Random isotopes in a harmonic fluorite lattice AB₂: the zero-point energy

Atoms of mass 1 (A) and 2 (B) on an infinite fluorite lattice AB₂ move in three dimensions. A spring along the unit vector d costs ½K(d·(x_i − x_j))², with K = 4 to first neighbours (8/3 springs per atom) and K = 1 to second neighbours (B–B only, 2 springs per atom). Independently, with probability 1/2, each A atom has its mass multiplied by 4.
Bound the quantum ground-state energy per atom, e, with ħ = 1.

Bounds and ranges, including those in percent, are rounded outwards (lower ends down, upper ends up). Gaps and other percentages come from the printed bounds.

Let ξ = 1 or 1/4 be the factor on an A atom's inverse mass, so that ξ_k = ⟨ξᵏ⟩ = 5/8, 17/32, 65/128, 257/512. With D the force-constant matrix in mass-weighted coordinates, e = ½ tr √D per atom. This is 3.319298 to 3.321180 if every ξ = 1, and 2.561224 to 2.562456 if every ξ = 1/4. It is jointly concave in the ξ's and, as a trace norm, jointly convex in their square roots. By Jensen's inequality, the uniform crystal with ξ = 5/8 gives e ≤ 2.99787, and that with ξ = 9/16 = ⟨√ξ⟩² gives e ≥ 2.93447. With Φ the force constants, D has the spectrum of D′ = √Φ M⁻¹ √Φ, which is linear in the ξ's. Raising one ξ lowers D′^(−1/2), and with it the slope of e in any other, so e is also concave in the probability. Two pure domains thus give e ≥ 1/2 × 3.319298 + 1/2 × 2.561224 ≥ 2.94026.

At most μ₀ = 3 modes per atom can have ω > 0. The moments μ_k = tr Dᵏ per atom are sums over closed walks on the atoms. Staying has the matrix weight Σ K ddᵀ/m, and stepping along a spring −K ddᵀ/m. Using one A atom j times brings a factor ξ_j:
μ₁ = 22/3 + (32/3)ξ₁ = 14
μ₂ = 251/9 + (128/3)ξ₁ + (1024/9)ξ₂ = 115
μ₃ = 2959/27 + (736/3)ξ₁ + (2048/3)ξ₂ + (32768/27)ξ₃ = 11177/9
μ₄ = 143507/324 + (11648/9)ξ₁ + (118784/27)ξ₂ + (10240/81)ξ₁² + (262144/27)ξ₃ + (1048576/81)ξ₄ = 4881619/324

Now 2e sums ω over the modes, and μ_k sums ω²ᵏ. By Hölder's inequality, e ≤ ½√(μ₀μ₁) ≤ 3.2404 and e ≥ ½√(μ₁³/μ₂) ≥ 2.4423. Polynomials that are nonnegative for ω ≥ 0 and have no odd power beyond ω, summed over the modes, do better:
(ω − 1.5)²(ω − 3.5)²(ω² + 10ω + 30.25) = ω⁶ − 34.25ω⁴ + 576.4375ω² − 1312.5ω + 833.765625 ≥ 0, so 2625e ≤ 833.765625μ₀ + 576.4375μ₁ − 34.25μ₂ + μ₃, or e ≤ 2.9999.
ω(ω − 2)²(ω − 4)²(11ω³ + 132ω² + 556ω + 864) = 11ω⁸ − 456ω⁶ + 6576ω⁴ − 47360ω² + 55296ω ≥ 0, so 110592e ≥ 47360μ₁ − 6576μ₂ + 456μ₃ − 11μ₄, or e ≥ 2.7792.

Such polynomials with n double roots need the moments up to μ_2n, and the best roots are Gauss nodes. The moments are exact, from an expansion in the fluctuations of ξ with the listed number of terms.
n | μ_2n/μ_(2n−1) | terms | e ≥ | e ≤ | gap/upper bound | seconds from n − 1 to n
2 | 12.1 | 1934 | 2.8236 | 2.9994 | 5.9% | 0.01
3 | 12.9 | 11138 | 2.8891 | 2.9554 | 2.2% | 0.05
4 | 13.1 | 53974 | 2.9112 | 2.9480 | 1.2% | 0.2
5 | 13.1 | 245332 | 2.9303 | 2.9443 | 0.48% | 1
6 | 13.2 | 1071316 | 2.93447 | 2.94307 | 0.29% | 4
The moments haven't caught up with the lower bound from uniform crystals, and 2.94026 ≤ e ≤ 2.94307.

The random mixture lies at most 0.096% above two pure domains. At other probabilities, with n = 5 or the domains for the lower bound:
probability | μ₁ | μ₂ | e ≥ | e ≤ | excess over domains
0.1 | 17.2 | 2557/15 | 3.2434 (domains) | 3.2470 | at most 0.11%
0.25 | 16 | 449/3 | 3.1297 (domains) | 3.1336 | at most 0.13%
0.75 | 12 | 241/3 | 2.7507 (domains) | 2.7550 | at most 0.16%
0.9 | 10.8 | 893/15 | 2.6370 (domains) | 2.6411 | at most 0.16%